A one-dimensional cluster A₂BC with contact forces

The real line holds two bosons A of mass 3, one particle B of mass 2 and a fixed centre C. H = Σpᵢ²/2mᵢ + Σgᵢⱼδ(xᵢ − xⱼ) over six pairs (ħ = 1), where g(AA) = −1, g(AB) = −2, g(AC) = −3 and g(BC) = 1. Is A₂BC stable, and where is the bottom E of its spectrum?

Decimal bounds, including those on the margin of stability, are rounded outwards (lower ones down, upper ones up). Percentages come from the printed bounds.

A pair of reduced mass μ has the cusp exp(−κ|x|), with κ = −μg: κ(AA) = 1 × 3/2 = 3/2, κ(AB) = 2 × 6/5 = 12/5, κ(AC) = 3 × 3 = 9 and κ(BC) = −1 × 2 = −2. So A₂ is bound at −½ × 3/2 × 1 = −3/4, AB is bound at −½ × 12/5 × 2 = −12/5 and AC is bound at −½ × 9 × 3 = −27/2.

Share each particle's kinetic energy equally among its attractive pairs (three for A, two for B), which then have reduced masses μ(AA) = 9/2, μ(AB) = 36/13 and μ(AC) = 9. Dropping the BC repulsion leaves E ≥ −Σμg²/2 = −4905/52 ≥ −94.3270.

Barta: E is at least the least Hψ/ψ of any positive ψ. The product ψ of the six cusps cancels every δ, and decays in each gap at the rate a = Σκ of the pairs spanning it. With vᵢ = −∂ᵢ ln ψ/mᵢ, the six orderings up to reflection have
ordering | a | v | Hψ/ψ = −Σ½mv² | probability, rounded to sum to 1
AABC | 129/10, 114/5, 16 | −43/10, −33/10, 17/5, 0 | −5547/200 − 3267/200 − 289/25 = −5563/100 | 0.0303
AACB | 129/10, 114/5, 14/5 | −43/10, −33/10, 0, 7/5 | −5547/200 − 3267/200 − 49/25 = −4603/100 | 0.1732
ABAC | 129/10, 109/10, 16 | −43/10, 1, −17/10, 0 | −5547/200 − 1 − 867/200 = −3307/100 | 0.0634
ABCA | 129/10, 109/10, 129/10 | −43/10, 1, 0, 43/10 | −5547/200 − 1 − 5547/200 = −5647/100 | 0.0787
ACAB | 129/10, 109/10, 14/5 | −43/10, 0, 27/10, 7/5 | −5547/200 − 2187/200 − 49/25 = −4063/100 | 0.3623
BAAC | 14/5, 109/10, 16 | −7/5, −27/10, −17/10, 0 | −49/25 − 2187/200 − 867/200 = −1723/100 | 0.2921
The least value, in ABCA, proves E ≥ −5647/100 = −56.4700. The probabilities go as 1/Πa, and averaging with their unrounded values gives E ≤ −35.9508.

The v need not be a gradient. Squaring ∂ᵢ + mᵢvᵢ proves E ≥ −max Σ½mv² whenever the separation speeds of two neighbours, before and after their exchange, add up to at least −2g: 2 for AA, 4 for AB, 6 for AC and −2 for BC. The centre C keeps v = 0. The optimum rounds to this, with v reversed and negated in mirror images.
ordering | v | Σ½mv²
AABC | −3.46, −2.46, 3.47, 0 | 39.0757
AACB | −3.97, −2.97, 0, 1.47 | 39.0336
ABAC | −4.44, −0.51, −2.44, 0 | 38.7609
ABCA | −3.56, 1, 0, 3.56 | 39.0208
ACAB | −3.56, 0, 3.03, 2.47 | 38.88265
BAAC | −3.51, −3.44, −2.44, 0 | 39.0009
In ACAB, for instance, AC has 3.56 + 2.44 = 6 with CAAB, CA has 3.03 + 2.97 = 6 with AACB and AB has −0.56 + 4.56 = 4 with ACBA. Hence E ≥ −39.0757.

For an upper bound, let the rate in a gap depend freely on the two groups that it separates: a = 11.9 for A–ABC, 4.3 for B–A₂C, 19.1 for C–A₂B, 21.7 for A₂–BC and 12.6 for AB–AC.
ordering | probability, rounded to sum to 1 | v | Σ½mv² | contacts Σga
AABC | 0.0447 | −119/30, −49/15, 1.3, 0 | 41.30 | −11.9 − 43.4 + 19.1 = −36.2
AACB | 0.1988 | −119/30, −49/15, 0, 2.15 | 44.23 | −11.9 − 65.1 + 4.3 = −72.7
ABAC | 0.0771 | −119/30, −0.35, −13/6, 0 | 30.77 | −23.8 − 25.2 − 57.3 = −106.3
ABCA | 0.1237 | −119/30, −0.35, 0, 119/30 | 47.33 | −23.8 + 12.6 − 35.7 = −46.9
ACAB | 0.3424 | −119/30, 0, 83/30, 2.15 | 39.71 | −35.7 − 37.8 − 8.6 = −82.1
BAAC | 0.2133 | −2.15, −83/30, −13/6, 0 | 23.15 | −8.6 − 12.6 − 57.3 = −78.5
The unrounded entries give E ≤ −37.5219, and sums of 3, 8 and 24 such functions, with identical particles told apart and then symmetrized, give −37.8606, −38.0577 and −38.0997 (1.4 s).

Against E ≤ −38.0997, relative gaps are 148% for shared kinetic energy, 48% for Barta and 2.3% for the unrounded v, whose bound is −38.9581 (20 ms). Dropping the BC repulsion lowers that to −42.304. Uncertified, the optimum's multipliers (and the trial state) give probability 0.335 (0.349) to ACAB, 0.226 (0.220) to AACB and 0.145 (0.182) to BAAC, the trial state's three likeliest orderings, while ⟨δ⟩ is 5.85 (5.71) for AA, 3.77 (3.50) for AB, 9.94 (9.91) for AC and 2.68 (3.09) for BC.

The same bound on the fragments gives thresholds of at least −32.0637 for B + A₂C, −159/10 for AB + AC, at least −15.3910 for A + ABC, at least −7.2546 for C + A₂B and −3/4 for A₂ + BC. So A₂BC is stable, by at least 6.0360, or about 16% of |E|.